Certifying the spin gap of a seven-site cluster with nine bonds in the Hubbard model

The seven sites have one orbital each, and the nine bonds are 1–2–3–4–5–6, 1–6, 1–7, 2–7 and 4–6. The Hamiltonian is H = −t Σ hᵢⱼ + Σ εᵢnᵢ + U Σ nᵢ↑nᵢ↓, where hᵢⱼ = Σσ (c†ᵢσ cⱼσ + h.c.) hops along a bond. Here t = 1 and U = 2, so energies are in units of t. The site energy εᵢ is −3 on sites 2 and 4, and 0 elsewhere.

For seven electrons in this finite lattice model, E(S) is the lowest energy with total spin S. Which spin lies lowest, and by how much?

Bounds are rounded outwards (lower ones down, upper ones up, after a tiny safety margin that can shift even round values). Gaps and percentages come from the rounded numbers.

The one-electron levels are −4.223, −3.646, −1.112, 0, 0.527, 0.809 and 1.646, so seven free electrons leave an open shell, with one in the orbital at 0. Site by site, the frontier orbital is (0.29, −0.29, 0, 0.29, −0.58, −0.29, 0.58) at 0.

S | multiplets | free electrons | E(S) ≤ (numerical eigenvector)
1/2 | 784 | −17.96 | −14.242
3/2 | 392 | −16.32 | −13.115
5/2 | 48 | −11.87 | −10.053
7/2 | 1 | −6.00 | −5.999

The trial states suggest Δ = E(3/2) − E(1/2) ≈ 1.127, but a positive lower bound on Δ needs a lower bound on E(3/2) above −14.242. We minimize ⟨H⟩ over moments for which ⟨A†B⟩ is a positive semidefinite matrix, and verify the dual solution in interval arithmetic. The sector enters as ⟨A†Z⟩ = 0 for Z = Σnᵢ − 7 and the total Sᶻ − S and S⁺, which annihilate a multiplet's top state. Moments are averaged over the symmetry (1↔6, 2↔4, 5↔7). Rung 0 draws A and B from 1, cᵢσ, nᵢ, nᵢ↑nᵢ↓, cᵢ↑cᵢ↓ and the spins Sᵢ, and each later rung adds a family, all together with adjoints, spin-rotated images and i ↔ j.

rung | added | moments | seconds | E(1/2) ≥ | E(3/2) ≥ | Δ ≥ | Δ ≤
0 | – | 159 and 159 | 0.1 | −15.681 | −14.231 | 0.011 | 2.566
1 | nᵢ↓cᵢ↑ on the 7 sites | 225 and 225 | 0.1 | −14.479 | −13.260 | 0.982 | 1.364
2 | Sᶻᵢcⱼ↑ + S⁻ᵢcⱼ↓ on the 9 bonds | 553 and 553 | 0.6 | −14.319 | −13.175 | 1.067 | 1.204
3 | Sᶻᵢcₖ↑ + S⁻ᵢcₖ↓ on the 9 pairs i, k two bonds apart | 1121 and 1121 | 2.6 | −14.287 | −13.164 | 1.078 | 1.172
4 | nᵢcⱼ↑ on the 9 bonds | 1755 and 1755 | 8.2 | −14.274 | −13.135 | 1.107 | 1.159
5 | c†c and cc on all 21 pairs (the D, Q and G conditions) | 2309 and 2309 | 17 | −14.258 | −13.123 | 1.119 | 1.143
6 | c†ⱼ↓cᵢ↑cᵢ↓ on the 9 bonds | 3036 and 3036 | 27 | −14.251 | −13.120 | 1.122 | 1.136

Rung 0 is the first to prove Δ > 0, and the last bracket is 1.2% as wide as the expected gap. For the other spins, rung 0 without the condition on S⁺ gives E(S) ≥ −10.650 for all S ≥ 5/2. So the ground state is a doublet, and these bounds put every other spin at least 1.122 higher. Here the sectors are small enough for verified Cholesky factorizations of H − E. With the numerical eigenvectors they give −14.2428 ≤ E(1/2) ≤ −14.2427 and −13.1153 ≤ E(3/2) ≤ −13.1152, so 1.1274 ≤ Δ ≤ 1.1276. The differences of each rung's two lower bounds, 1.219, 1.144, 1.123, 1.139, 1.135 and 1.131 from rung 1 on, are only estimates. At rung 4, a rotation-invariant mixture with only ⟨S²⟩ ≥ 15/4 has 810 moments and gives E(3/2) ≥ −13.799, a loss of 0.664. Keeping Sᶻ = 3/2 but dropping the condition on S⁺ gives −13.135, with no loss at these digits.

Some uncertified moments at rung 6, beside the symmetry-averaged trial states', are:

moment | S = 1/2, optimum | S = 1/2, trial | S = 3/2, optimum | S = 3/2, trial
⟨Sᶻ₁⟩ | 0.003 | 0.003 | 0.242 | 0.242
⟨Sᶻ₂⟩ | 0.068 | 0.068 | 0.068 | 0.067
⟨Sᶻ₃⟩ | −0.015 | −0.016 | 0.212 | 0.212
⟨Sᶻ₅⟩ | 0.187 | 0.188 | 0.334 | 0.334
⟨h₁₂⟩ | 0.592 | 0.592 | 0.699 | 0.698
⟨h₁₆⟩ | 0.988 | 0.986 | 0.831 | 0.831
⟨h₁₇⟩ | 1.248 | 1.253 | 0.608 | 0.608
⟨h₂₃⟩ | 1.142 | 1.144 | 0.875 | 0.875
⟨h₂₇⟩ | 0.547 | 0.544 | 0.740 | 0.741
electrons per orbital at −1.112 | 1.910 | 1.915 | 0.994 | 0.993
electrons per orbital at 0.000 | 0.989 | 0.990 | 1.001 | 1.001
electrons per orbital at 0.527 | 0.066 | 0.061 | 0.942 | 0.942
electrons per orbital at 0.809 | 0.049 | 0.047 | 0.096 | 0.095
electrons per orbital at 1.646 | 0.038 | 0.038 | 0.016 | 0.015

For other values of U the first rungs give these lower bounds on Δ.

U | E(1/2) ≤ | E(3/2) ≤ | difference | rung 1 | rung 2 | rung 3 | rung 4 | rung 5
−8 | −39.052 | −31.562 | 7.490 | 7.335 | 7.430 | 7.447 | 7.476 | 7.485
−2 | −22.549 | −19.929 | 2.620 | 2.568 | 2.597 | 2.603 | 2.615 | 2.618
1 | −15.993 | −14.657 | 1.336 | 1.303 | 1.322 | 1.324 | 1.332 | 1.334
4 | −11.396 | −10.523 | 0.873 | 0.296 | 0.608 | 0.652 | 0.743 | 0.805
8 | −8.613 | −8.129 | 0.484 | −0.355 | 0.160 | 0.223 | 0.285 | 0.351
16 | −7.279 | −7.052 | 0.227 | −0.219 | 0.091 | 0.137 | 0.152 | 0.169